The vertical singlet–triplet gap of the nitronium ion, by partitioning

The nitronium ion, NO₂⁺, is linear, in the order O–N–O along z. It has O–N = 1.12 Å. Ĥ is the Coulomb Hamiltonian of 12 electrons (10 more are frozen) in 10 orbitals: 4σg² 1πu⁴ 3σu² 1πg⁴ of Hartree–Fock (RHF) in cc-pVDZ, and the 4 virtual combinations closest to the STO-3G space. Its rounded integrals define a finite-basis problem, not the continuum one. Energies are in mEh, with totals counted from E(RHF) = −203.699 Eh. The Fock levels are 4σg −1273 (88% on O), 1πu −1198 (51% on N), 3σu −1180 (90% on O), 1πg −925 (100% on O), 2πu −211 (51% on O), 5σg 78 (54% on O) and 4σu 822 (53% on O). Percentages are uncertified weights of orbitals on sets of like atoms and, below, of vectors in excitations i → a of the RHF determinant (only the largest are listed). The active orbitals are then relaxed to minimize the mean energy of the two states below (CASSCF), and keep their names.

Bound G = E(triplet) − E(singlet) between the lowest states of each spin in these orbitals (labels in D₂h), from growing sets of perturbatively selected configurations. Bounds are rounded outwards. Widths are taken from the printed bounds; other table entries, intermediate steps and diagnostics use unrounded values.

As an exception, the bounds on G come from the printed bounds on the two energies. The Ritz bound U is rounded up.

Each set starts from the heaviest configuration in its spin's lowest state, as found by an untimed diagonalization. The kept configurations give a Ritz bound U, with residual r. Replacing Ĥ's block among the others by anything smaller gives a lower bound, as a small Schur complement. Two choices are a flat floor q, and a scaled diagonal U + κ(D − U), with D each configuration's mean energy. The best q and κ are found from that whole block, and proved by Cholesky factorizations. For small r, the scaled bound is usually about U − e₂/κ, where e₂ = Σr²/(D − U) is the second-order correction.

The singlet (1844 ¹Ag states) starts from RHF's occupations. Its largest second-order terms are 145 (1πg² → 2πu²), 62.8 (1πu² → 2πu²) and 44.5 (3σu 1πg → 2πu 5σg). With a residual norm of 657.55 and q = 280, the flat bound is 144.18 − √(135.82² + 657.55²) ≈ −527.3.
kept | ms | U | ‖r‖ | q | flat bound | e₂ | κ | scaled bound | state that limits κ
1 | 1200 | 8.4 | 658 | 280 | −527.3 | 334 | 0.31 | −465.0 | 62% 1πu → 2πu
7 | 1200 | −94.4 | 499 | 377 | −431.6 | 133 | 0.48 | −326.1 | 75% 1πu → 2πu
29 | 1100 | −169.2 | 330 | 495 | −372.8 | 43.1 | 0.60 | −251.3 | 15% 4σg → 5σg
116 | 1100 | −198.3 | 180 | 869 | −238.0 | 9.76 | 0.64 | −215.6 | 7.7% 4σg 3σu 1πg → 2πu³
328 | 1200 | −205.6 | 88.2 | 1204 | −212.7 | 1.98 | 0.69 | −208.8 | 8.9% 1πu² 3σu² → 2πu² 5σg²
830 | 2500 | −207.51 | 21.0 | 1553 | −207.80 | 0.0925 | 0.76 | −207.65 | 17% 4σg 1πu 3σu 1πg → 2πu² 5σg²
With 328 kept, the scaled bound is 1.2 under the uncertified −207.607, and the flat one 5.1.

The triplet (2612 ³B₁u states) starts from 1πg → 2πu. Left outside is a state that is 91% 1πg → 2πu, too low for a useful κ. With a residual norm of 549.82 and q = 51, the flat bound is 128.89 − √(77.89² + 549.82²) ≈ −426.5.
kept | ms | U | ‖r‖ | q | flat bound | e₂ | κ | scaled bound | state that limits κ
1 | 1800 | 206.8 | 550 | 51 | −426.5 | – | – | – | 91% 1πg → 2πu
9 | 3500 | 142.1 | 462 | 573 | −163.7 | 116 | 0.46 | −68.8 | 61% 3σu → 5σg
35 | 3800 | 98.1 | 361 | 574 | −117.3 | 56.4 | 0.50 | −15.8 | 58% 3σu → 5σg
141 | 3800 | 54.7 | 192 | 577 | −273.7 | 12.5 | 0.56 | 26.1 | 57% 3σu → 5σg
437 | 3400 | 44.2 | 99.4 | 585 | −319.8 | 2.71 | 0.61 | 39.3 | 55% 3σu → 5σg
1176 | 6000 | 41.58 | 26.7 | 898 | 40.55 | 0.155 | 0.70 | 41.34 | 22% 1πu² 3σu → 2πu² 5σg
With 437 kept, the scaled bound is 2.1 under the uncertified 41.424, and the flat one 360. Plain U − e₂ is no bound: with 35 kept it gives 41.7, above that 41.424. Ignoring the signs outside the kept 437, as Gershgorin's discs do, would cut κ from 0.61 to −0.32.

Factorizations show that no other symmetry of either spin in this space falls below its bound. Row by row, with the better lower bound, G lies in [−434.9, 671.8], [25.6, 468.2], [153.4, 349.4], [224.4, 270.3], [244.9, 253.0] and [248.85, 249.23]. The last is [6.771, 6.782] eV, with a width of 0.15% of the uncertified |G| = 249.0 mEh. In this space the singlet is lower, as row 2 is the first to show.

Varying O–N, with new orbitals and about 45% kept:
O–N | singlet | energy | triplet | energy | G
1.00 Å | ¹Ag, 92% RHF's occupations | [−111.158, −111.111] | ³B₁u, 94% 1πg → 2πu | [241.996, 242.054] | [353.107, 353.212]
1.12 Å | ¹Ag, 88% RHF's occupations | [−207.65, −207.51] | ³B₁u, 91% 1πg → 2πu | [41.34, 41.58] | [248.85, 249.23]
1.30 Å | ¹Ag, 79% RHF's occupations | [−131.10, −130.49] | ³B₁u, 84% 1πg → 2πu | [19.7, 21.3] | [150.19, 152.40]
1.50 Å | ¹Ag, 63% RHF's occupations | [−339.2, 18.3] | ³B₂g, 61% 1πg → 5σg | [−149.3, 81.0] | [−167.6, 420.2]
1.80 Å | ¹Au, 12% 1πu² 1πg → 2πu 5σg² | [−566.4, 210.9] | ³B₁g, 21% 1πu 1πg² → 2πu 5σg² | [−627.1, 199.3] | [−838.0, 765.7]

So G falls at each step up to 1.30 Å.